Two-sided bounds on the π ionization energies of benzofuran

Benzofuran, C₈H₆O, has the SMILES c1ccc2occc2c1, whose order numbers its heavy atoms. It is held planar, with these (y, z) in Å: C1 (0.54, −1.97), C2 (−0.87, −1.93), C3 (−1.55, −0.72), C4 (−0.77, 0.44), O5 (−1.24, 1.72), C6 (−0.13, 2.53), C7 (1.02, 1.82), C8 (0.64, 0.43), C9 (1.30, −0.81). Hydrogens lie on the outer bisectors, with C–H = 1.09 Å. Ĥ is the Coulomb Hamiltonian of 8 of its 10 valence π electrons (54 electrons in all are frozen) in 8 orbitals: π₂² π₃² π₄² π₅² of Hartree–Fock (RHF) in 6-31G, and the 4 virtual π combinations closest to the STO-3G space. Its rounded integrals define a finite-basis problem, not the continuum one. Energies are in eV, with totals counted from E(RHF) = −381.130 Eh. The Fock levels are π₂ −13.39, π₃ −11.17 (34% on C7), π₄ −8.89 (30% on C1), π₅ −8.30 (22% each on C2 and C6), π₆ 5.20 (23% on C6), π₇ 6.36, π₈ 8.52 (33% on C7) and π₉ 12.59 (21% on C8). Percentages are uncertified weights of orbitals on atoms and, below, of vectors in excitations i → a of the RHF determinant (only the largest are listed).

ψ is the lowest of 1764 ¹A′ states (in Cs). Bound the vertical ionization energies I₁ ≤ I₂ ≤ …, counted within each symmetry, to ²A″ states of C₈H₆O⁺ in the same orbitals, with trial spaces of up to n + 1 holes and n particles (1h, 2h1p, …) and sharp floors under higher levels. Bounds are rounded outwards. Widths are taken from the printed bounds; other table entries, intermediate steps and diagnostics use unrounded values.

As exceptions, the intervals for I + ε and comparisons between bounds come from the printed numbers. In the tables, the Ritz value θ₁ is an upper bound, and so is rounded up.

A converged Temple bound fixes ψ's energy at −2.3833. Counted from there, Ritz values θ_j are upper bounds on I_j. Let W be the Gram matrix of their residuals, with W₁₁ = σ₁². Let β_m be level m + 1, rounded down after an untimed diagonalization and proved by a Cholesky factorization, so that I_(m+1) ≥ β_m. If θ_m < β_m, the eigenvalues of the m×m matrix θ_j δ_jk − W_jk/√((β_m − θ_j)(β_m − θ_k)) are lower bounds on I₁ to I_m (Lehmann; Temple for m = 1).

²A″ has 2352 states, beginning with 88% π₅ hole, 88% π₄ hole, 82% π₃ hole and 69% π₂ hole, and β₁ = 8.90, β₂ = 10.88 and β₃ = 12.18. The bare π₅ hole has θ = 8.304 + 2.383, and 21% of its variance is from 2h1p terms; its largest part is 8.7% π₄² π₅ → π₇². At 4h3p, θ₁ = 8.517, θ₂ = 8.968, W₁₁ = 2.330, W₂₂ = 2.573 and |W₁₂| = 0.1140. Temple gives I₁ ≥ 8.517 − 2.330/(8.90 − 8.517) ≈ 2.43. For m = 2 the diagonal is 8.517 − 2.330/2.363 = 7.53 and 8.968 − 2.573/1.912 = 7.62, and the coupling 0.1140/√(2.363×1.912) = 0.0536, so I₁ ≥ 7.50 and I₂ ≥ 7.64.
space | size | ms | θ₁ | σ₁ | I₁ ≥ (m = 1) | I₁ ≥ (m = 2) | I₁ ≥ (m = 3) | I₂ without β₁ | I₃ without β₂
1h | 4 | 11 | 10.69 | 6.67 | – | – | – | ≤ 11.28 | ≤ 13.56
2h1p | 68 | 7 | 9.98 | 5.81 | – | −77.11 | – | [−27.42, 10.49] | ≤ 12.59
3h2p | 412 | 14 | 8.60 | 2.24 | −8.14 | 6.04 | 5.24 | [7.19, 9.06] | [7.30, 11.09]
4h3p | 1176 | 170 | 8.52 | 1.53 | 2.43 | 7.50 | 7.87 | [8.16, 8.97] | [8.64, 10.96]
5h4p | 1940 | 1500 | 8.465 | 0.333 | 8.210 | 8.419 | 8.435 | [8.867, 8.911] | [10.78, 10.89]
6h5p | 2284 | 2100 | 8.4636 | 0.170 | 8.3977 | 8.4516 | 8.4558 | [8.897, 8.909] | [10.857, 10.888]
At 4h3p, m = 3 is 9.4 times as tight as Temple.

The best bounds, including those from β, compare with Koopmans' theorem (ε is the Fock level, as rounded) as follows, for the distinct tabulated levels enclosed to within 2 eV:
state | largest part | I | width/I | Koopmans' −ε | I + ε
1 ²A″ | 88% π₅ hole | [8.4558, 8.4636] | 0.092% | 8.30 | [0.1558, 0.1636]
2 ²A″ | 88% π₄ hole | [8.90, 8.909] | 0.10% | 8.89 | [0.010, 0.019]
3 ²A″ | 82% π₃ hole | [10.88, 10.888] | 0.074% | 11.17 | [−0.290, −0.282]